Choosing moments to bound the energy of [5]dendralene in the Hubbard model

The molecule is C₁₀H₁₂, with the SMILES C=CC(=C)C(=C)C(=C)C=C. Its 10 carbons, numbered in that order, have one π orbital each, and the nine bonds are 1–2–3–4, 5–6, 7–8, 9–10, 3–5, 5–7 and 7–9. The Hamiltonian is H = −t Σ hᵢⱼ + U Σ nᵢ↑nᵢ↓, where hᵢⱼ = Σσ (c†ᵢσ cⱼσ + h.c.) hops along a bond. Here t = 1 and U = 1.5, so energies are in units of t.

E₀ is the lowest energy of this finite lattice model with 10 π electrons. Which of 10 families of constraints raise a lower bound on it most?

Bounds are rounded outwards (lower ones down, upper ones up). Unless stated otherwise, gaps and percentages come from the printed numbers.

The Hückel levels are ±2.189, ±1.618, ±1, ±0.618 and ±0.457, so 10 free electrons close a shell below a gap of 0.914, at a total of −11.76. With the interaction, the best determinant found gives E₀ ≤ −8.01363, and a Lanczos vector of spin 0 over 63,504 determinants gives E₀ ≤ −8.56153. Their difference, 0.54790, serves as the correlation energy.

A ground state makes the matrix ⟨A†B⟩ positive semidefinite for A, B in any list of operators, and has ⟨A†(Σnᵢ − 10)⟩ = 0, so the least ⟨H⟩ under these conditions is a lower bound. The first list has 1, cᵢσ, nᵢ, nᵢ↑nᵢ↓, cᵢ↑cᵢ↓, the spins Sᵢ and their adjoints. Averaging over spin rotations, particle–hole conjugation and the symmetry (1↔10, 2↔9, 3↔7, 4↔8) leaves 119 unknown moments, and the bound is −11.76364, which up to rounding is no better than dropping the interaction. No state has the optimal moments found. They make atom 3 empty, single and double with probabilities p₀ = 0.000, p₁ = 1.000 and p₂ = 0.000, for which Cauchy–Schwarz limits √(⟨h₂₃⟩² + ⟨h₃₄⟩² + ⟨h₃₅⟩²) to √(8p₁)(√p₀ + √p₂) = 0.00, yet they have √(0.825² + 1.650² + 0.756²) = 1.99.

At atom 3 the equations of motion are
  [c₃↑, H] = −c₂↑ − c₄↑ − c₅↑ + 1.5n₃↓c₃↑,
  [n₃↓c₃↑, H] = 1.5n₃↓c₃↑ − (n₃↓c₂↑ − S⁻₃c₂↓ + c†₂↓c₃↑c₃↓) − (n₃↓c₄↑ − S⁻₃c₄↓ + c†₄↓c₃↑c₃↓) − (n₃↓c₅↑ − S⁻₃c₅↓ + c†₅↓c₃↑c₃↓).
They suggest some of these 10 candidates, each taken together with adjoints, spin-rotated images and i ↔ j:
- Hubbard operators: nᵢ↓cᵢ↑ on the 10 atoms
- spin-flip hops: c†ᵢ↑cⱼ↓ on the 9 bonds
- singlet pairs: cᵢ↑cⱼ↓ − cᵢ↓cⱼ↑ on the 9 bonds
- spin-dressed electrons: Sᶻᵢcⱼ↑ + S⁻ᵢcⱼ↓ on the 9 bonds
- charge-dressed electrons: nᵢcⱼ↑ on the 9 bonds
- spin-3/2 operators: S⁺ᵢcⱼ↓ on the 9 bonds
- spin twists: Sᵢ×Sⱼ on the 9 bonds
- distant charge dressings: nᵢcₖ↑ on the 11 pairs i, k two bonds apart
- distant pairs: cᵢσ cₖσ′ on the 11 pairs i, k two bonds apart
- three-site operators: the spin-½ parts of c†cc, one factor per atom, on the 11 connected triples

Each round tries every candidate left. The table gives the share of the remaining gap that it closes, and the best is kept. A row ends when its family is kept. We stop after six rounds. Figures for sets whose bounds aren't printed use unrounded values.

candidate | round 1 | round 2 | round 3 | round 4 | round 5 | round 6
Hubbard operators | 93%
spin-flip hops | 22% | 0% | 10% | 0.3% | 1% | 1%
singlet pairs | 50% | 0% | 0% | 7% | 1% | 2%
spin-dressed electrons | 0% | 65%
charge-dressed electrons | 67% | 27% | 31% | 36%
spin-3/2 operators | 0% | 0% | 28% | 0.1% | 0% | 0%
spin twists | 0% | 0% | 10% | 0% | 0% | 0%
distant charge dressings | 0% | 12% | 2% | 13% | 28%
distant pairs | 0% | 0% | 1% | 3% | 0% | 0%
three-site operators | 0% | 21% | 55%

round | added | moments | largest block | seconds for the kept set | E₀ ≥ | gap/correlation energy
1 | Hubbard operators | 152 | 12 | 0.1 | −8.77733 | 39%
2 | spin-dressed electrons | 255 | 22 | 0.1 | −8.63600 | 14%
3 | three-site operators | 1043 | 55 | 3.0 | −8.59537 | 6.2%
4 | charge-dressed electrons | 1329 | 65 | 4.3 | −8.58313 | 3.9%
5 | distant charge dressings | 1749 | 76 | 8.4 | −8.57719 | 2.9%
6 | singlet pairs | 1752 | 76 | 8.2 | −8.57685 | 2.8%

The spin-dressed electrons work together with the Hubbard operators: they raise the bound by under 0.001 in round 1, but by 0.14133 in round 2. Once the Hubbard operators are in, the gain from charge-dressed electrons falls from 2.159 to 0.058. Leaving one family out of the final set multiplies its gap by 3.0 (Hubbard operators), 3.1 (spin-dressed electrons), 2.7 (three-site operators), 1.83 (charge-dressed electrons), 1.40 (distant charge dressings) and 1.02 (singlet pairs).

Here are some uncertified moments of the optima found, beside the symmetry-averaged trial state's. Spin correlations are left out where the energy needn't fix them yet.

moment | round 1 | round 2 | round 6 | trial state
⟨n₁↑n₁↓⟩ | 0.143 | 0.157 | 0.164 | 0.165
⟨n₂↑n₂↓⟩ | 0.172 | 0.180 | 0.183 | 0.184
⟨n₃↑n₃↓⟩ | 0.180 | 0.193 | 0.197 | 0.198
⟨n₄↑n₄↓⟩ | 0.126 | 0.148 | 0.159 | 0.163
⟨n₅↑n₅↓⟩ | 0.179 | 0.192 | 0.196 | 0.197
⟨n₆↑n₆↓⟩ | 0.128 | 0.148 | 0.159 | 0.165
⟨h₁₂⟩ | 1.664 | 1.693 | 1.709 | 1.715
⟨h₂₃⟩ | 0.862 | 0.825 | 0.806 | 0.798
⟨h₃₄⟩ | 1.483 | 1.530 | 1.554 | 1.569
⟨h₃₅⟩ | 0.787 | 0.770 | 0.758 | 0.741
⟨h₅₆⟩ | 1.510 | 1.546 | 1.566 | 1.588
⟨S₁·S₂⟩ | – | −0.422 | −0.418 | −0.420
⟨S₂·S₃⟩ | – | −0.129 | −0.088 | −0.085
⟨S₃·S₄⟩ | – | −0.353 | −0.347 | −0.350
⟨S₃·S₅⟩ | – | −0.113 | −0.077 | −0.071
⟨S₅·S₆⟩ | – | −0.359 | −0.353 | −0.357

With the multipliers checked in interval arithmetic, the families kept give −8.57685 ≤ E₀ ≤ −8.56153. For other values of U, here is the bracket with the first list and Hubbard operators, and the share of it that one more family closes.

U | 1 | 2 | 4 | 8 | 16
E₀ ≤ | −9.509 | −7.724 | −5.304 | −3.044 | −1.587
E₀ ≥ | −9.618 | −8.059 | −5.996 | −3.837 | −2.143
spin-flip hops | 0% | 0% | 0% | 0% | 0%
singlet pairs | 0% | 0% | 0% | 0% | 0%
spin-dressed electrons | 67% | 64% | 61% | 62% | 64%
charge-dressed electrons | 31% | 24% | 20% | 21% | 18%
spin-3/2 operators | 0% | 0% | 0% | 0% | 0%
spin twists | 0% | 0% | 0% | 0% | 0%
distant charge dressings | 15% | 10% | 4% | 1% | 0.2%
distant pairs | 0% | 0% | 0% | 0% | 0%
three-site operators | 23% | 20% | 17% | 12% | 6%